Ground-state bootstrap of a soft mode with two components

On the whole of ℝ², with ħ = 1, H = ½(p_x² + p_y²) + V and
  V = −3(x² + y²) − 0.25(x² + y²)² + x²y² + 0.5(x² + y²)³ − 3x².
Bound the ground energy E₀ on both sides.

Bounds, including derived ones, are rounded outwards (lower ones down, upper ones up). Widths, growth factors and percentages come from the printed numbers, and keep two significant digits.

Expanded, V = 0.5x⁶ + 1.5x⁴y² + 1.5x²y⁴ + 0.5y⁶ − 0.25x⁴ + 0.5x²y² − 0.25y⁴ − 6x² − 3y². The ground state is invariant under y → −y and x → −x. The partial derivatives of V are
  V_x = 3x⁵ + 6x³y² + 3xy⁴ − x³ + xy² − 12x
  V_y = 3x⁴y + 6x²y³ + 3y⁵ + x²y − y³ − 6y
Stationarity, ⟨[H, O]⟩ = 0, gives
  O = xp_x: ⟨p_x²⟩ = 3⟨x⁶⟩ + 6⟨x⁴y²⟩ + 3⟨x²y⁴⟩ − ⟨x⁴⟩ + ⟨x²y²⟩ − 12⟨x²⟩
  O = yp_y: ⟨p_y²⟩ = 3⟨x⁴y²⟩ + 6⟨x²y⁴⟩ + 3⟨y⁶⟩ + ⟨x²y²⟩ − ⟨y⁴⟩ − 6⟨y²⟩
So E₀ = ⟨ε⟩, with ε = 2x⁶ + 6x⁴y² + 6x²y⁴ + 2y⁶ − 0.75x⁴ + 1.5x²y² − 0.75y⁴ − 12x² − 6y².

Every state has ⟨O†O⟩ ≥ 0, and the ground state also has ⟨O†[H, O]⟩ ≥ 0, as O cannot lower its energy. For O = ∂_x + W, with a polynomial W, these are ⟨P⟩ ≥ 0 and ⟨N⟩ ≥ 0, where
  P = xV_x + W² − W_x, N = ½V_xx − 2WV_x + 0.5|∇W|², and likewise in the other variables.

From below:
  O = ∂_x − 1.5x + x³: P₁ = 4x⁶ + 6x⁴y² + 3x²y⁴ − 4x⁴ + x²y² − 12.75x² + 1.5
  O = ∂_y − 0.2y + 1.7x²y + 0.8y³: P₂ = 5.89x⁴y² + 8.72x²y⁴ + 3.64y⁶ + 0.32x²y² − 1.32y⁴ − 1.7x² − 8.36y² + 0.2
  ε − 0.5P₁ − 0.5P₂ = 0.055x⁴y² + 0.14x²y⁴ + 0.18y⁶ + 1.25x⁴ + 0.84x²y² − 0.09y⁴ − 4.775x² − 1.82y² − 0.85
This equals −5.46 + Σ vᵀGv, where the positive pivots of G's Gaussian elimination show that it is a sum of squares:
  v = (y², x², 1), G = [0.33, 0.55, −1.075; 0.55, 1.25, −2.3875; −1.075, −2.3875, 4.61], pivots ≈ 0.33, 0.33, 0.043
  v = (y³, x²y, y), G = [0.18, 0.07, −0.21; 0.07, 0.055, −0.13; −0.21, −0.13, 0.33], pivots ≈ 0.18, 0.028, 9.0×10⁻⁴
Hence E₀ ≥ −5.46.

From above:
  O = ∂_x + 1.7x: N₃ = −10.2x⁶ − 20.4x⁴y² − 10.2x²y⁴ + 10.9x⁴ + 5.6x²y² + 1.5y⁴ + 39.3x² + 0.5y² − 4.555
  O = ∂_y + 3y: N₄ = −18x⁴y² − 36x²y⁴ − 18y⁶ + 1.5x⁴ + 3x²y² + 13.5y⁴ + 0.5x² + 34.5y² + 1.5
  −ε − 0.24N₃ − 0.13N₄ = 0.448x⁶ + 1.236x⁴y² + 1.128x²y⁴ + 0.34y⁶ − 2.061x⁴ − 3.234x²y² − 1.365y⁴ + 2.503x² + 1.395y² + 0.8982
This equals 0.8982 + Σ vᵀGv:
  v = (xy², x³, x), G = [0.648, 0.438, −1.117; 0.438, 0.448, −1.0305; −1.117, −1.0305, 2.503], pivots ≈ 0.65, 0.15, 0.078
  v = (y³, x²y, y), G = [0.34, 0.24, −0.6825; 0.24, 0.36, −0.5; −0.6825, −0.5, 1.395], pivots ≈ 0.34, 0.19, 0.023
Hence E₀ ≤ −0.8982.

From below:
  O = ∂_x − 3.2x + 1.7x³ + xy²: P₅ = 5.89x⁶ + 9.4x⁴y² + 4x²y⁴ − 11.88x⁴ − 5.4x²y² − 6.86x² − y² + 3.2
  O = ∂_x − 1.7x + 1.4x³ + 0.5xy²: N₆ = −8.4x⁸ − 19.8x⁶y² − 14.4x⁴y⁴ − 3x²y⁶ + 13x⁶ + 18.6x⁴y² + 9.2x²y⁴ + 46.52x⁴ + 27x²y² + 1.625y⁴ − 49.44x² − 0.35y² − 4.555
  O = ∂_y + 0.1y + 1.5x²y + 0.8y³: P₇ = 5.25x⁴y² + 8.4x²y⁴ + 3.64y⁶ + 1.3x²y² − 0.84y⁴ − 1.5x² − 8.39y² − 0.1
  O = ∂_y + 1.8y + 0.5x²y + y³: N₈ = −3x⁶y² − 12x⁴y⁴ − 15x²y⁶ − 6y⁸ − 11.8x⁴y² − 22.6x²y⁴ − 8.8y⁶ + 1.625x⁴ + 13.4x²y² + 27.6y⁴ + 1.4x² + 25.5y² − 1.38
  ε − 0.559P₅ − 0.0214N₆ − 0.48P₇ − 0.0006N₈ = 0.17976x⁸ + 0.42552x⁶y² + 0.31536x⁴y⁴ + 0.0732x²y⁶ + 0.0036y⁸ − 1.57071x⁶ − 2.16556x⁴y² − 0.45132x²y⁴ + 0.25808y⁶ + 4.894417x⁴ + 3.30876x²y² − 0.398135y⁴ − 6.388084x² − 1.42161y² − 1.642495
This equals −4.62 + 0.01653x²y⁶ + Σ vᵀGv:
  v = (y⁴, x²y², x⁴, y², x², 1), G = [0.0036, 0.028335, 0.02137, −0.04321, −0.09342, 0.0868; 0.028335, 0.27262, 0.21276, −0.41274, −0.93, 0.8638; 0.02137, 0.21276, 0.17976, −0.32563, −0.785355, 0.7294; −0.04321, −0.41274, −0.32563, 0.633865, 1.42558, −1.328305; −0.09342, −0.93, −0.785355, 1.42558, 3.435617, −3.194042; 0.0868, 0.8638, 0.7294, −1.328305, −3.194042, 2.977505], pivots ≈ 0.0036, 0.050, 0.013, 0.0077, 0.0038, 0.0048
  v = (y³, x²y, y), G = [0.3445, 0.2805, −0.6028; 0.2805, 0.3457, −0.635; −0.6028, −0.635, 1.235], pivots ≈ 0.34, 0.12, 0.0030
Hence E₀ ≥ −4.62.

Give weight 1 to x and y and weight 3 to each momentum. Both conditions, for all O up to a total weight, and stationarity, for products of two such O, form a semidefinite program in the moments. Its least and greatest ⟨H⟩ bound E₀, and its duals are checked exactly. The width between the bounds is relative to the zero-point energy, E₀ − min V ≈ 4.76.

constraints | free moments | lower | upper | width | seconds
⟨V⟩ with position moments only | 9 | −9.0882 | none | — | 0.02
weight 3, without ⟨O†[H, O]⟩ ≥ 0 | 9 | −5.41 | none | — | 0.03
weight 3 (12 operators) | 12 | −5.41 | −1.07 | 0.91 | 0.06
weight 4 (21 operators) | 21 | −4.53 | −2.60 | 0.41 | 0.08
weight 5 (33 operators) | 31 | −4.382 | −3.96 | 0.089 | 0.1
weight 6 (51 operators) | 42 | −4.32824 | −4.273 | 0.012 | 0.3
weight 7 (75 operators) | 57 | −4.327913 | −4.309 | 0.0040 | 1
weight 8 (105 operators) | 75 | −4.32787409 | −4.316 | 0.0025 | 2
weight 9 (145 operators) | 93 | −4.32787403 | −4.32787377 | 5.5×10⁻⁸ | 9

Trial states give E₀ ≤ −4.21 (Hartree product) and E₀ ≤ −4.32787395 (60 oscillator states a variable). The bootstrap's upper bound passes the first at weight 6.

With constraints left out at weight 7, each bound's distance from the opposite end of the best interval, [−4.32787403, −4.32787395], grows by the factor in brackets:

restriction | lower | upper
no product of two momenta | −4.32818 (×7.8) | −4.241 (×4.6)
no O above weight 3 mixes variables | −4.380 (×1300) | −3.58 (×40)
⟨O†[H, O]⟩ ≥ 0 only to weight 6, stationarity kept | −4.32800 (×3.2) | −4.306 (×1.2)
no O of weight 7 acts on x | −4.32823 (×9.1) | −4.284 (×2.3)
no O of weight 7 acts on y | −4.32810 (×5.8) | −4.285 (×2.3)

The same constraints bound other means. The further columns are uncertified.

mean of | certified at weight 7 | a loose optimum at weight 3, without ⟨O†[H, O]⟩ ≥ 0 | Hartree product state
x² | [1.611, 1.635] | 1.81 | 1.64
y² | [0.1837, 0.1885] | 0.16 | 0.16
x²y² | [0.2586, 0.2599] | 0.27 | 0.26
x⁴ | [3.199, 3.256] | 3.28 | 3.27
p_x² | [2.62, 2.76] | 1.94 | 2.75

The covariance of x² and y² is in [−0.050, −0.036], so they are anticorrelated. O = x − 0.15x³ − 0.02xy² has zero mean, ⟨O[H, O]⟩ ≤ 0.0974 and ⟨O²⟩ ≥ 0.8075, so E₁ − E₀ ≤ 0.121 (diagonalization gives 0.042). A Gaussian with variances 0.081 and 0.15, centred at (−1.3, 0), gives E₀ ≤ −4.069, above the best upper bound by 5.4% of the zero-point energy.